What an optimal T2′ certificate looks like

Example 1: the molecule CH₃K (SMILES [CH3][K]), in def2-SVP

The molecule CH₃K (SMILES [CH3][K]). Its nuclei are fixed at these points, in Å:
C 0 1.81 0
K 0 −0.92 0
H3 0.507 2.206 0.878
H4 −1.014 2.206 0
H5 0.507 2.206 −0.878
We keep 8 electrons in 43 localized RHF/def2-SVP orbitals, and freeze 20 core electrons. Filled in Hartree–Fock: 1 = σ(C–K), 2 = σ(C–H3), 3 = σ(C–H4), 4 = σ(C–H5). Empty: 5 = σ*(C–K), 6 = σ*(C–H3), 7 = σ*(C–H4), 8 = σ*(C–H5), 9 = sp(K), 10 = px(K), 11 = pz(K). Outer (empty, and beyond the valence shells): 12–20 = s, px, py, pz, dxy, dyz, dz², dxz, dx²−y² on C; 21–31 = s, dxy, dyz, dz², dxz, dx²−y², dxy′, dyz′, dz²′, dxz′, dx²−y²′ on K; 32–35 = s, px, py, pz on H3; 36–39 = s, px, py, pz on H4; 40–43 = s, px, py, pz on H5.

H is the Hamiltonian in these orbitals, defined by its integrals rounded to doubles, and E₀ is its lowest singlet energy, in this finite basis and not the continuum. Energies are in millihartree, measured from the Hartree–Fock energy, rounded to −638.60413 hartree. Hartree–Fock means the solution that our iterations reach, which need not be the lowest. Bounds are proved, rounding errors included, and other numbers are only computed. The bounds are rounded outwards, and the windows between them come from the printed numbers. A solve can stop short of its optimum, usually by under 0.1 millihartree, so two solves of the same program can differ slightly.

A lower bound L comes from a semidefinite program that writes H − L as a sum of squares, plus terms that vanish at this electron number and spin. The P, Q and G conditions supply the squares O†O in which O is a sum of terms a_p a_q (P), of terms a†_p a†_q (Q), or of terms a†_p a_q and a constant (G). The T2′ condition supplies (C + u)†(C + u) + (C + v)(C + v)†, whose three-body parts cancel. Here C is a sum of cubic terms a†_p a_q a_r, and u and v are sums of single annihilators. We use the doublet part of T2′, in which C has spin ½ and is a sum of terms E_pq a_r, where E_pq = a†_p↑ a_q↑ + a†_p↓ a_q↓. The dual program minimizes the energy over one- and two-electron density matrices that give the vanishing terms a zero mean and no allowed square a negative one. No real state need have these relaxed density matrices. A square's mean is a quadratic form in its coefficients, so each condition says that this form's matrix has no negative eigenvalue. To write it, we normal-order the terms with respect to Hartree–Fock, and count distinct products of spin-orbital operators as orthonormal.

An upper bound comes from a trial state, for which we try two or more choices of orbitals and starting point, suggested by a rough solve with T2′, and keep the most promising. Apart from the bound, we compute the state's second-order perturbation correction, from a random sample of its terms if there are too many to sum. After the rough solve, each solve starts near the trial state's density matrices or from an earlier solution, so a relaxed value that hardly affects the lower bound can stay too close to the trial state's.

A selected-CI trial state of about 1 million determinants in natural orbitals gives E₀ ≤ −188.9, and second-order perturbation theory would lower its energy by 0.81. P, Q and G give E₀ ≥ −222.2, so the window between the bounds is 33.3 wide. Adding T2′ gives E₀ ≥ −190.6, a window of 1.7.

Where the energy is. The pair energy of two occupied orbitals is the mean of the terms of H that move an electron from each into the empty orbitals.
pair (a selection) | in the trial state | relaxed, with P, Q and G | relaxed, with T2′ too
1,1: σ(C–K), σ(C–K) | −20.5 | −25.1 | −20.7
1,4: σ(C–K), σ(C–H5) | −16.5 | −18.4 | −16.7
3,3: σ(C–H4), σ(C–H4) | −26.7 | −32.8 | −27.0
3,4: σ(C–H4), σ(C–H5) | −10.7 | −12.2 | −10.9

Where the slack is. The certificate isn't unique, since a conserved quantity such as N̂ times an annihilator can be moved between C and u and v. We move all of those out of C, which makes its coefficients traceless. A block's weight is the sum of its squared coefficients, its rank counts its orthogonal squares that weigh over 1 millihartree, and its slack is the mean of its squares in the trial state. The slacks add up to the window, apart from rounding. A spin multiplet of squares counts once in the rank, and in full in the weight. With T2′, the ranks can depend on how many squares our solver starts with, and need not be what the optimum requires. With P, Q and G alone:
block | rank | weight | slack
singlet P | 739 | 87000 | 6.55
triplet P | 634 | 180000 | 6.96
singlet Q | 4 | 530 | 1.10
triplet Q | 0 | under 1 | 0.00
singlet G | 250 | 55000 | 13.19
triplet G | 166 | 33000 | 5.46
With T2′:
block | rank | weight | slack
singlet P | 259 | 20000 | 0.04
triplet P | 215 | 34000 | 0.02
singlet Q | 0 | under 1 | 0.00
triplet Q | 0 | under 1 | 0.00
singlet G | 58 | 2800 | 0.13
triplet G | 61 | 2500 | 0.00
T2′ | 51 | 85000 | 1.43

Dressed annihilators. The Hartree–Fock state is annihilated by a_s if s is empty and by a†_s if s is filled. So call a_s the leading term of s, in u if s is empty and in v if it is filled. Let Z be the Gram matrix of the T2′ squares' coefficients, shared equally between the two spins, and let W be its block on the leading terms. Column s of Z W⁻¹ defines a square τ_s with the coefficient 1 on the leading term of s and 0 on the other leading terms. Here W is nearly singular, so in forming the τ_s we don't count the leading terms of 5, 9, 10 and 11. With no repulsion, W could be f − μ on the empty orbitals and μ − f on the filled ones, for the Fock matrix f and a Fermi level μ. The table compares them, for the valence orbitals and one outer orbital of each type. It then gives, in thousandths, the trial state's mean of the leading term's square alone (n_s or 1 − n_s, for one spin), its mean of τ_s, and the mean of τ_s at the relaxed density matrices of P, Q and G, where a negative value is a violation. We start the solver with each W_ss near |f_ss − μ|. We stop it once the bound has settled, so a W_ss that hardly affects the bound can still be well off its optimal value.
orbital (a selection) | f_ss | W_ss | leading term alone | τ_s | τ_s, relaxed
1 σ(C–K) | −238 | 102 | 36.9 | 0.50 | 4.8
2 σ(C–H3) | −535 | 359 | 19.7 | 0.19 | −6.2
3 σ(C–H4) | −535 | 359 | 19.7 | 0.19 | −6.2
4 σ(C–H5) | −535 | 359 | 19.7 | 0.19 | −6.2
5 σ*(C–K) | 142 | 42 | 19.5 | – | –
6 σ*(C–H3) | 770 | 475 | 11.9 | 0.08 | −2.3
7 σ*(C–H4) | 770 | 475 | 11.9 | 0.08 | −2.3
8 σ*(C–H5) | 770 | 475 | 11.9 | 0.08 | −2.3
9 sp(K) | 68 | 28 | 2.1 | – | –
10 px(K) | 86 | 6 | 0.7 | – | –
11 pz(K) | 86 | 6 | 0.7 | – | –
12 outer s(C) | 963 | 725 | 2.0 | 0.02 | −0.3
13 outer px(C) | 937 | 700 | 2.5 | 0.03 | −0.5
16 outer dxy(C) | 2565 | 2194 | 1.7 | 0.01 | −0.7
21 outer s(K) | 62 | 24 | 1.1 | 0.17 | 0.0
22 outer dxy(K) | 767 | 516 | 0.0 | 0.00 | 0.0
32 outer s(H3) | 651 | 450 | 1.9 | 0.03 | 0.2
33 outer px(H3) | 2219 | 1875 | 0.9 | 0.01 | −0.1

Off the diagonal:
orbitals (a selection) | f_st | W_st
2,4 (occupied) | −110 | 93
1,3 (occupied) | −66 | 53
20,38 (empty) | 382 | 366
16,37 (empty) | 363 | 355
6,32 (empty) | 322 | 262
19,39 (empty) | 301 | 290

Double excitations. If the state has the amplitude t on the excitation i↑ j↓ → a↑ b↓, then to first order τ_a needs the term −t E_bj a_i and τ_i the term t E_jb a_a, in order to vanish on it. First-order perturbation theory with the diagonal of f gives t = −(ai|bj)/Δ, where Δ = f_aa + f_bb − f_ii − f_jj. The trial state's counterpart is ⟨a†_a↑ a†_b↓ a_j↓ a_i↑⟩.
i,j → a,b (a selection) | (ai|bj) | Δ | first-order t | trial state | coefficient in τ_a | in τ_i
1,1 → 5,5: σ(C–K), σ(C–K) → σ*(C–K), σ*(C–K) | 46 | 760 | −0.061 | −0.090 | – | −0.065
1,1 → 5,14: σ(C–K), σ(C–K) → σ*(C–K), outer py(C) | 42 | 1599 | −0.026 | −0.030 | – | −0.018
1,1 → 5,21: σ(C–K), σ(C–K) → σ*(C–K), outer s(K) | 14 | 680 | −0.021 | −0.023 | – | −0.018
1,1 → 14,14: σ(C–K), σ(C–K) → outer py(C), outer py(C) | 67 | 2438 | −0.027 | −0.027 | 0.037 | −0.019
1,3 → 5,36: σ(C–K), σ(C–H4) → σ*(C–K), outer s(H4) | −7 | 1566 | 0.004 | 0.010 | – | 0.010
1,3 → 14,13: σ(C–K), σ(C–H4) → outer py(C), outer px(C) | 26 | 2691 | −0.010 | −0.009 | 0.012 | −0.008
1,4 → 8,8: σ(C–K), σ(C–H5) → σ*(C–H5), σ*(C–H5) | −12 | 2313 | 0.005 | 0.010 | −0.014 | 0.008
2,1 → 6,14: σ(C–H3), σ(C–K) → σ*(C–H3), outer py(C) | 43 | 2524 | −0.017 | −0.016 | 0.019 | −0.014
2,2 → 33,33: σ(C–H3), σ(C–H3) → outer px(H3), outer px(H3) | 91 | 5508 | −0.017 | −0.020 | 0.022 | −0.012
2,4 → 6,8: σ(C–H3), σ(C–H5) → σ*(C–H3), σ*(C–H5) | 38 | 2610 | −0.015 | −0.016 | 0.016 | −0.011
3,1 → 5,7: σ(C–H4), σ(C–K) → σ*(C–K), σ*(C–H4) | 7 | 1685 | −0.004 | −0.009 | – | −0.005
3,1 → 7,5: σ(C–H4), σ(C–K) → σ*(C–H4), σ*(C–K) | 33 | 1685 | −0.020 | −0.022 | 0.022 | −0.016
3,3 → 7,7: σ(C–H4), σ(C–H4) → σ*(C–H4), σ*(C–H4) | 149 | 2610 | −0.057 | −0.076 | 0.074 | −0.065
3,3 → 36,36: σ(C–H4), σ(C–H4) → outer s(H4), outer s(H4) | 47 | 2372 | −0.020 | −0.022 | 0.032 | −0.019
3,3 → 37,37: σ(C–H4), σ(C–H4) → outer px(H4), outer px(H4) | 83 | 6526 | −0.013 | −0.014 | 0.017 | −0.009
3,3 → 39,39: σ(C–H4), σ(C–H4) → outer pz(H4), outer pz(H4) | 93 | 5170 | −0.018 | −0.021 | 0.024 | −0.014
4,2 → 6,8: σ(C–H5), σ(C–H3) → σ*(C–H3), σ*(C–H5) | 13 | 2610 | −0.005 | −0.010 | 0.009 | −0.007
4,4 → 42,42: σ(C–H5), σ(C–H5) → outer py(H5), outer py(H5) | 92 | 5310 | −0.017 | −0.021 | 0.023 | −0.014
4,4 → 43,43: σ(C–H5), σ(C–H5) → outer pz(H5), outer pz(H5) | 85 | 6186 | −0.014 | −0.016 | 0.019 | −0.010

Other terms. These are the largest coefficients of E_pq a_r in some of the τ_s. Before each we give the integral (sr|pq), to which its product with a†_s contributes.

τ_1, led by σ(C–K):
p,q,r | (sr|pq) | coefficient
30,30,5: outer dxz′(K), outer dxz′(K), σ*(C–K) | −13 | 0.19
29,29,5: outer dz²′(K), outer dz²′(K), σ*(C–K) | −12 | 0.17
25,25,5: outer dxz(K), outer dxz(K), σ*(C–K) | −15 | 0.16
8,4,42: σ*(C–H5), σ(C–H5), outer py(H5) | 24 | −0.15
24,24,5: outer dz²(K), outer dz²(K), σ*(C–K) | −13 | 0.15
6,2,34: σ*(C–H3), σ(C–H3), outer py(H3) | 24 | −0.15
31,31,5: outer dx²−y²′(K), outer dx²−y²′(K), σ*(C–K) | −9 | 0.15
23,23,5: outer dyz(K), outer dyz(K), σ*(C–K) | −11 | 0.15

τ_3, led by σ(C–H4):
p,q,r | (sr|pq) | coefficient
39,39,3: outer pz(H4), outer pz(H4), σ(C–H4) | 655 | −0.24
37,37,3: outer px(H4), outer px(H4), σ(C–H4) | 666 | −0.23
38,38,3: outer py(H4), outer py(H4), σ(C–H4) | 656 | −0.22
7,7,3: σ*(C–H4), σ*(C–H4), σ(C–H4) | 626 | −0.14
39,39,7: outer pz(H4), outer pz(H4), σ*(C–H4) | −127 | 0.12
38,38,7: outer py(H4), outer py(H4), σ*(C–H4) | −123 | 0.11
3,3,3: σ(C–H4), σ(C–H4), σ(C–H4) | 672 | −0.10
36,36,3: outer s(H4), outer s(H4), σ(C–H4) | 382 | −0.10

τ_20, led by outer dx²−y²(C):
p,q,r | (sr|pq) | coefficient
3,3,3: σ(C–H4), σ(C–H4), σ(C–H4) | 52 | 0.02
1,1,1: σ(C–K), σ(C–K), σ(C–K) | −54 | −0.02
25,25,20: outer dxz(K), outer dxz(K), outer dx²−y²(C) | 179 | −0.02
23,23,20: outer dyz(K), outer dyz(K), outer dx²−y²(C) | 192 | −0.02
30,30,20: outer dxz′(K), outer dxz′(K), outer dx²−y²(C) | 166 | −0.02
22,22,20: outer dxy(K), outer dxy(K), outer dx²−y²(C) | 192 | −0.01
24,24,20: outer dz²(K), outer dz²(K), outer dx²−y²(C) | 184 | −0.01
20,20,20: outer dx²−y²(C), outer dx²−y²(C), outer dx²−y²(C) | 706 | 0.01

τ_40, led by outer s(H5):
p,q,r | (sr|pq) | coefficient
8,4,40: σ*(C–H5), σ(C–H5), outer s(H5) | −80 | −0.07
43,8,40: outer pz(H5), σ*(C–H5), outer s(H5) | 29 | 0.06
4,4,4: σ(C–H5), σ(C–H5), σ(C–H5) | −100 | −0.06
40,40,40: outer s(H5), outer s(H5), outer s(H5) | 359 | 0.05
40,8,8: outer s(H5), σ*(C–H5), σ*(C–H5) | 53 | 0.05
21,21,40: outer s(K), outer s(K), outer s(H5) | 96 | 0.04
5,1,40: σ*(C–K), σ(C–K), outer s(H5) | 27 | −0.04
8,8,4: σ*(C–H5), σ*(C–H5), σ(C–H5) | −88 | −0.04

How the squares rebuild H. The term a†_s↑ a†_p↓ a_q↓ a_r↑ has the coefficient (sr|pq) in H. The T2′ squares supply it through products of a cubic term with a single operator from u or v, which can carry any of the four indices, and through products of two cubic terms. Up to rounding, the parts in each row add up to the integral.
integral (a selection) | value | single s | single r | single p | single q | two cubic terms | P | Q and G
(1,2|6,34) | 19 | 9 | −1 | 2 | 3 | 4 | 0 | 2
(1,3|20,3) | 20 | 0 | 2 | 11 | 3 | 2 | 0 | 2
(1,4|42,4) | −22 | 0 | −4 | −12 | −4 | −1 | 0 | −2
(3,7|3,7) | 149 | 23 | 38 | 23 | 38 | 15 | 8 | 5
(3,7|37,7) | −77 | −6 | −4 | −6 | −12 | −32 | −9 | −8
(3,39|3,39) | 93 | 5 | 37 | 5 | 37 | 1 | 7 | 2
(3,39|7,39) | −70 | −11 | −29 | 0 | −32 | 2 | −1 | 0
(6,35|6,35) | 88 | 0 | 35 | 0 | 35 | −3 | 21 | 0
(7,37|7,37) | 96 | 0 | 39 | 0 | 39 | −3 | 22 | 0

Example 2: methylsodium with its Na–C bond stretched to 3.35 Å, in def2-SVP

The definitions and methods carry over from above, with every symbol now referring to this example.

Methylsodium (CH₃Na, SMILES [Na]C), with its Na–C bond stretched from 2.33 to 3.35 Å. Its nuclei are fixed at these points, in Å:
Na 0 1.569 0
C 0 −1.781 0
H3 0.505 −2.191 −0.874
H4 −1.009 −2.191 0
H5 0.505 −2.191 0.874
We keep 8 electrons in 38 localized RHF/def2-SVP orbitals, and freeze 12 core electrons. Filled in Hartree–Fock: 1 = σ(Na–C), 2 = σ(C–H3), 3 = σ(C–H4), 4 = σ(C–H5). Empty: 5 = sp(Na), 6 = px(Na), 7 = pz(Na), 8 = σ*(Na–C), 9 = σ*(C–H3), 10 = σ*(C–H4), 11 = σ*(C–H5). Outer (empty, and beyond the valence shells): 12–17 = s, dxy, dyz, dz², dxz, dx²−y² on Na; 18–26 = s, px, py, pz, dxy, dyz, dz², dxz, dx²−y² on C; 27–30 = s, px, py, pz on H3; 31–34 = s, px, py, pz on H4; 35–38 = s, px, py, pz on H5.

Energies are in millihartree, measured from the Hartree–Fock energy, rounded to −201.28734 hartree.

A selected-CI trial state of about 500,000 determinants in natural orbitals gives E₀ ≤ −201.1, and second-order perturbation theory would lower its energy by 1.1. P, Q and G give E₀ ≥ −236.8, so the window between the bounds is 35.7 wide. Adding T2′ gives E₀ ≥ −203.4, a window of 2.3.

Where the energy is.
pair (a selection) | in the trial state | relaxed, with P, Q and G | relaxed, with T2′ too
1,1: σ(Na–C), σ(Na–C) | −30.5 | −34.4 | −30.7
1,2: σ(Na–C), σ(C–H3) | −13.7 | −15.7 | −13.9
2,4: σ(C–H3), σ(C–H5) | −11.2 | −12.8 | −11.4
4,4: σ(C–H5), σ(C–H5) | −27.2 | −33.2 | −27.6

Where the slack is. With P, Q and G alone:
block | rank | weight | slack
singlet P | 589 | 75000 | 7.16
triplet P | 518 | 160000 | 6.90
singlet Q | 4 | 520 | 1.09
triplet Q | 0 | under 1 | 0.00
singlet G | 167 | 50000 | 14.56
triplet G | 122 | 29000 | 5.90
With T2′:
block | rank | weight | slack
singlet P | 175 | 17000 | 0.06
triplet P | 157 | 25000 | 0.02
singlet Q | 0 | under 1 | 0.00
triplet Q | 0 | under 1 | 0.00
singlet G | 41 | 2400 | 0.16
triplet G | 37 | 1400 | 0.00
T2′ | 42 | 82000 | 1.92

Dressed annihilators. Here W is nearly singular, so in forming the τ_s we don't count the leading terms of 6, 7 and 8.
orbital (a selection) | f_ss | W_ss | leading term alone | τ_s | τ_s, relaxed
1 σ(Na–C) | −242 | 74 | 109.7 | 0.94 | 3.1
2 σ(C–H3) | −552 | 303 | 20.6 | 0.28 | −6.7
3 σ(C–H4) | −552 | 303 | 20.6 | 0.28 | −6.7
4 σ(C–H5) | −552 | 303 | 20.6 | 0.28 | −6.7
5 sp(Na) | 46 | 44 | 17.5 | 0.34 | −1.1
6 px(Na) | 75 | 9 | 0.5 | – | –
7 pz(Na) | 75 | 9 | 0.5 | – | –
8 σ*(Na–C) | 136 | 57 | 85.6 | – | –
9 σ*(C–H3) | 735 | 501 | 11.8 | 0.10 | −2.5
10 σ*(C–H4) | 735 | 502 | 11.7 | 0.10 | −2.5
11 σ*(C–H5) | 735 | 501 | 11.8 | 0.10 | −2.5
12 outer s(Na) | 125 | 46 | 0.1 | 0.10 | 0.3
13 outer dxy(Na) | 366 | 231 | 0.2 | 0.02 | 0.0
18 outer s(C) | 980 | 789 | 1.7 | 0.03 | −0.3
19 outer px(C) | 894 | 719 | 2.3 | 0.04 | −0.5
22 outer dxy(C) | 2552 | 2218 | 1.5 | 0.02 | −0.7
27 outer s(H3) | 636 | 488 | 1.8 | 0.05 | 0.0
28 outer px(H3) | 2191 | 1895 | 0.9 | 0.01 | −0.1

Off the diagonal:
orbitals (a selection) | f_st | W_st
2,4 (occupied) | −107 | 90
1,3 (occupied) | −80 | 62
26,33 (empty) | −389 | −367
22,32 (empty) | −368 | −356
10,31 (empty) | 324 | 260
25,34 (empty) | 305 | 291

Double excitations.
i,j → a,b (a selection) | (ai|bj) | Δ | first-order t | trial state | coefficient in τ_a | in τ_i
1,1 → 5,5: σ(Na–C), σ(Na–C) → sp(Na), sp(Na) | 7 | 576 | −0.012 | −0.023 | 0.009 | −0.005
1,1 → 8,5: σ(Na–C), σ(Na–C) → σ*(Na–C), sp(Na) | 2 | 666 | −0.003 | −0.063 | – | −0.033
1,1 → 8,8: σ(Na–C), σ(Na–C) → σ*(Na–C), σ*(Na–C) | 93 | 756 | −0.123 | −0.228 | – | −0.185
1,1 → 8,20: σ(Na–C), σ(Na–C) → σ*(Na–C), outer py(C) | 41 | 1589 | −0.026 | −0.017 | – | −0.013
1,2 → 8,9: σ(Na–C), σ(C–H3) → σ*(Na–C), σ*(C–H3) | −44 | 1665 | 0.026 | 0.025 | – | 0.024
1,2 → 9,8: σ(Na–C), σ(C–H3) → σ*(C–H3), σ*(Na–C) | −10 | 1665 | 0.006 | 0.014 | −0.013 | 0.009
1,3 → 8,31: σ(Na–C), σ(C–H4) → σ*(Na–C), outer s(H4) | 10 | 1566 | −0.006 | −0.012 | – | −0.016
2,2 → 9,9: σ(C–H3), σ(C–H3) → σ*(C–H3), σ*(C–H3) | 150 | 2574 | −0.058 | −0.077 | 0.076 | −0.064
2,2 → 28,28: σ(C–H3), σ(C–H3) → outer px(H3), outer px(H3) | 91 | 5486 | −0.017 | −0.019 | 0.022 | −0.011
2,2 → 30,30: σ(C–H3), σ(C–H3) → outer pz(H3), outer pz(H3) | 86 | 6158 | −0.014 | −0.016 | 0.019 | −0.009
2,4 → 11,9: σ(C–H3), σ(C–H5) → σ*(C–H5), σ*(C–H3) | 14 | 2574 | −0.005 | −0.010 | 0.010 | −0.007
3,1 → 8,8: σ(C–H4), σ(Na–C) → σ*(Na–C), σ*(Na–C) | 1 | 1066 | −0.001 | 0.019 | – | 0.015
3,2 → 10,9: σ(C–H4), σ(C–H3) → σ*(C–H4), σ*(C–H3) | 39 | 2574 | −0.015 | −0.016 | 0.017 | −0.011
3,3 → 31,31: σ(C–H4), σ(C–H4) → outer s(H4), outer s(H4) | 48 | 2376 | −0.020 | −0.021 | 0.033 | −0.019
3,3 → 32,32: σ(C–H4), σ(C–H4) → outer px(H4), outer px(H4) | 83 | 6496 | −0.013 | −0.014 | 0.017 | −0.008
3,3 → 33,33: σ(C–H4), σ(C–H4) → outer py(H4), outer py(H4) | 92 | 5328 | −0.017 | −0.020 | 0.023 | −0.014
3,3 → 34,34: σ(C–H4), σ(C–H4) → outer pz(H4), outer pz(H4) | 93 | 5150 | −0.018 | −0.021 | 0.024 | −0.013
4,2 → 11,9: σ(C–H5), σ(C–H3) → σ*(C–H5), σ*(C–H3) | 39 | 2574 | −0.015 | −0.016 | 0.017 | −0.011

Other terms.

τ_2, led by σ(C–H3):
p,q,r | (sr|pq) | coefficient
28,28,2: outer px(H3), outer px(H3), σ(C–H3) | 660 | −0.26
30,30,2: outer pz(H3), outer pz(H3), σ(C–H3) | 665 | −0.25
29,29,2: outer py(H3), outer py(H3), σ(C–H3) | 658 | −0.24
9,9,2: σ*(C–H3), σ*(C–H3), σ(C–H3) | 627 | −0.16
29,29,9: outer py(H3), outer py(H3), σ*(C–H3) | −123 | 0.13
28,28,9: outer px(H3), outer px(H3), σ*(C–H3) | −122 | 0.11
9,27,2: σ*(C–H3), outer s(H3), σ(C–H3) | 112 | −0.11
2,2,2: σ(C–H3), σ(C–H3), σ(C–H3) | 681 | −0.11

τ_5, led by sp(Na):
p,q,r | (sr|pq) | coefficient
16,16,1: outer dxz(Na), outer dxz(Na), σ(Na–C) | 3 | −0.38
15,15,1: outer dz²(Na), outer dz²(Na), σ(Na–C) | 2 | −0.38
14,14,1: outer dyz(Na), outer dyz(Na), σ(Na–C) | −1 | −0.34
13,13,1: outer dxy(Na), outer dxy(Na), σ(Na–C) | −1 | −0.33
17,17,1: outer dx²−y²(Na), outer dx²−y²(Na), σ(Na–C) | 1 | −0.33
12,12,1: outer s(Na), outer s(Na), σ(Na–C) | 2 | −0.32
5,5,1: sp(Na), sp(Na), σ(Na–C) | 12 | −0.22
7,7,1: pz(Na), pz(Na), σ(Na–C) | 1 | −0.22

τ_19, led by outer px(C):
p,q,r | (sr|pq) | coefficient
3,3,3: σ(C–H4), σ(C–H4), σ(C–H4) | 75 | 0.03
8,1,19: σ*(Na–C), σ(Na–C), outer px(C) | −87 | 0.02
10,3,10: σ*(C–H4), σ(C–H4), σ*(C–H4) | 52 | 0.02
10,10,3: σ*(C–H4), σ*(C–H4), σ(C–H4) | 78 | 0.02
32,10,10: outer px(H4), σ*(C–H4), σ*(C–H4) | −31 | −0.02
19,3,19: outer px(C), σ(C–H4), outer px(C) | 18 | −0.02
11,4,19: σ*(C–H5), σ(C–H5), outer px(C) | 51 | −0.02
9,2,19: σ*(C–H3), σ(C–H3), outer px(C) | 51 | −0.02

How the squares rebuild H.
integral (a selection) | value | single s | single r | single p | single q | two cubic terms | P | Q and G
(1,2|1,23) | −16 | −1 | −1 | −1 | −12 | −1 | 0 | −1
(1,3|18,20) | 17 | 0 | 10 | 3 | −1 | 3 | 0 | 2
(1,3|26,3) | 21 | 0 | 2 | 12 | 3 | 2 | 0 | 2
(3,10|32,10) | −77 | −1 | −4 | −5 | −14 | −30 | −11 | −10
(3,34|3,34) | 93 | 4 | 38 | 4 | 38 | 1 | 7 | 2
(3,34|10,34) | −70 | −9 | −31 | 0 | −33 | 2 | −1 | 0
(4,11|4,11) | 150 | 19 | 41 | 19 | 41 | 16 | 9 | 6
(9,30|9,30) | 88 | −1 | 36 | −1 | 36 | −3 | 20 | −1
(10,32|10,32) | 95 | −1 | 39 | −1 | 39 | −4 | 22 | −1